Levels of the one-dimensional well x²e^(−x²), from integrals of the potential

On the whole line, H = −d²/dx² − g v(x), with v = x²e^(−x²). Write its levels as −κ², with κ₁ > κ₂ > …. Bound κ₁ for g = 0.3, 1, 2.4, 4, 8 and 20, using only integrals of v and its derivatives. Relative errors are in brackets.

Bounds are rounded outwards (lower ones down, upper ones up). Percentages come from the printed numbers.

The Faddeev–Zakharov trace identities say that Σκ = I₁ + m₀, Σκ³ = I₃ − 3m₂, Σκ⁵ = I₅ + 5m₄ and Σκ⁷ = I₇ − 7m₆. The I are the Korteweg–de Vries integrals below, and mₙ = −∫₀^∞ kⁿ ln|t(k)| dk/π, where t is the transmission amplitude. Since |t| ≤ 1, the mₙ are moments of a positive measure, and dropping them gives bounds that alternate in direction.

Here v′ = (2x − 2x³)e^(−x²) and v″ = (2 − 10x² + 4x⁴)e^(−x²). Over the whole line, and enclosed in interval arithmetic,
∫v = √π/2 ≈ 0.88622693
∫v² = 3√2 √π/32 ≈ 0.23499640
∫v³ = 5√3 √π/216 ≈ 0.071064355
∫v⁴ = 105√π/8192 ≈ 0.022718220
∫v′² = 7√2 √π/32 ≈ 0.54832494
∫vv′² = 11√3 √π/324 ≈ 0.10422772
∫v″² = 57√2 √π/32 ≈ 4.4649316

I₁ = (1/4)∫gv ≈ 0.22155673g
I₃ = (3/16)∫g²v² ≈ 0.044061825g²
I₅ = (5/32)∫(g³v³ − g²v′²/2) ≈ 0.011103805g³ − 0.042837886g²
I₇ = (35/256)∫(g⁴v⁴ − 2g³vv′² + g²v″²/5) ≈ 0.0031060066g⁴ − 0.028499767g³ + 0.12208797g²

For g ≤ 2.4 there is exactly one level: I₁ > 0 requires one, a wall at x = 0 removes at most one, and a validated node count finds none on either side of it. So κ₁ lies above I₁ and I₅^(1/5) (if I₅ > 0), and below I₃^(1/3) and I₇^(1/7). Cauchy–Schwarz does better: m₂² ≤ m₀m₄ raises the lower bound, and m₄² ≤ m₂m₆ lowers the upper one. Errors are measured from the middle of the node count's interval.
- g = 0.3: the four integrals are about 0.0664670, 0.00396556, −0.00355561 and 0.0102436. So κ₁ is above 0.066 (42%), and below 0.159 (39%) and 0.520 (355%). Cauchy–Schwarz leaves 0.068 (40%) to 0.143 (25%), and node counting gives 0.1142 < κ₁ < 0.1143.
- g = 1: the four integrals are about 0.221557, 0.0440618, −0.0317341 and 0.0966942. So κ₁ is above 0.221 (27%), and below 0.354 (16%) and 0.717 (135%). Cauchy–Schwarz leaves 0.237 (22%) to 0.322 (5.7%), and node counting gives 0.3047 < κ₁ < 0.3048.
- g = 2.4: the four integrals are about 0.531736, 0.253796, −0.0932472 and 0.412296. So κ₁ is above 0.531 (6.4%), and below 0.634 (12%) and 0.882 (55%). Cauchy–Schwarz leaves 0.556 (2.0%) to 0.584 (2.9%), and node counting gives 0.5675 < κ₁ < 0.5676.

With any number of levels, κ₁³ ≤ I₃, κ₁⁷ ≤ I₇ and κ₁² ≥ I₅/I₃. If κ₁³ has to exceed I₃/2, then κ₁⁵ + (I₃ − κ₁³)^(5/3) ≥ I₅ is stronger.
- g = 4: the four integrals are about 0.886227, 0.704989, 0.0252373 and 0.924560. So κ₁ is below 0.891 (13%) and 0.989 (25%), and above 0.189 (76%). Node counting gives 0.7917 < κ₁ < 0.7918, and numerically κ ≈ 0.7918 and 0.3390, whose cubes make up 76% of I₃.
- g = 8: the four integrals are about 1.77245, 2.81996, 2.94352 and 5.94395. So κ₁ is below 1.42 (17%) and 1.290 (6.1%), and above 1.02 (16%). As I₁ exceeds the best upper bound, there are at least two levels. Node counting gives 1.2159 < κ₁ < 1.2160, and numerically κ ≈ 1.216 and 0.9269, whose cubes make up 92% of I₃.
- g = 20: the four integrals are about 4.43113, 17.6247, 71.6953 and 317.798. So κ₁ is below 2.61 (24%) and 2.28 (8.3%), and above 2.016 (4.3%). As I₁ exceeds the best upper bound, there are at least two levels. Node counting gives 2.1058 < κ₁ < 2.1059, and numerically κ ≈ 2.106, 1.995 and 0.4604, whose cubes make up 99% of I₃.